Stark shift of 2,6-dimethylpyridine at 8 kV/cm

Treat 2,6-dimethylpyridine (SMILES Cc1cccc(C)n1) as a rigid rotor with principal axes a, b and c, ignoring nuclear spin. Its calculated dipole (B3LYP/def2-SVPD) is 1.6 D along the b axis. With no angular momentum about the field, a state is a function of the field's direction n = (x, y, z) in the frame (a, b, c). In GHz, with its rounded rotational constants, a coupling of 0.5034 per D·kV/cm and L = −i n×∇ on the unit sphere,

H = 3.51 L_x² + 1.89 L_y² + 1.25 L_z² − 6.44y.

Bound its lowest eigenvalue E, and how well 8 kV/cm orients the dipole. All claims are about this model, not about experiment.

Bounds, including derived ones and any figure marked "at least", are rounded outwards (lower ones down, upper ones up). Gaps and percentages come from the printed bounds.

The field term alone gives E ≥ −6.44. To use the kinetic energy, take Barta's bound E ≥ min Hψ/ψ with ψ = exp(k·n). The linear part of this local energy is (4.76k_y − 6.44)y, when k_x = k_z = 0, and the rest is −3.51(n×k)_x² − 1.89(n×k)_y² − 1.25(n×k)_z². Cancelling the linear part, with k ≈ (0, 1.35, 0), proves E ≥ −6.43. The better choice k = (0, 0.8, 0) has

Hψ/ψ ≈ −2.632y − 0.8x² − 2.2464z².

Add 2.247(x² + y² + z² − 1), which is zero, and complete the squares:

1.447x² + 2.247(y − 0.5857)² + 0.0006z² − 3.0177.

Done in exact fractions, this gives E ≥ −3.018.

From above, k = (0, 1.04, 0) has |⟨n⟩| = coth 2|k| − 1/(2|k|) = 0.550941, with |k| = 1.04000, and energy (0.550941/1.04000)(2.38·1.04² − 6.44·1.04). Hence E ≤ −2.184.

For a convergent ladder, keep the spherical harmonics up to J, and within the rest replace the field term by its minimum, −6.44. That lowers H and leaves only shell J + 1 coupled; higher shells lie above 1.25(J + 2)(J + 3) − 6.44. At J = 0 the coupled levels solve E = −6.44²/[3(−1.680 − E)], the rest of shell 1 lies at −3.300 and −1.040, and the bound is the least of all these.

J | lower | Ritz (upper) | gap/|E| | time
0 | −4.7 | 0 | 212% | 4 ms
1 | −2.38 | −2.03 | 16% | 4 ms
2 | −2.2182 | −2.2105 | 0.35% | 5 ms
3 | −2.216056 | −2.215971 | 0.0038% | 6 ms
4 | −2.2160397 | −2.2160391 | 2.7×10⁻⁵% | 7 ms
5 | −2.2160396 | −2.2160395 | 4.5×10⁻⁶% | 7 ms

So the exponentials miss E by 36% from below and 1.4% from above, and the ladder passes them at J = 1 and J = 2. Second-order perturbation theory, −(6.44²/4.76)/3 = −2.904, is too low by at least 0.68. Harmonic libration about the field, with quanta 4.012 and 6.724, gives half their sum less 6.44, or −1.072, too high by at least 1.1.

E is concave in the field, and its slope against the relative field is −6.44⟨cos⟩, for the angle between dipole and field. At 7.92 and 8.08 kV/cm it is at least −2.17995 and −2.2523, against at most −2.21603 midway. So (−2.17995 + 2.21603)/0.01 ≤ 6.44⟨cos⟩ ≤ (−2.21603 + 2.2523)/0.01, and for 2,6-dimethylpyridine ⟨cos⟩ lies in [0.5602, 0.5632]. The next eigenvalue of this H, 3.14 above E without a field, lies in [2.076220, 2.076221] by the last row's matrices, which is 4.29225 to 4.29227 above it.

Gaps and ratios use the printed bounds unless stated. Intermediate decimals and uncertified values are each rounded from full precision. The comparisons with E use the table's best bounds, which are tighter than the worked exponentials'.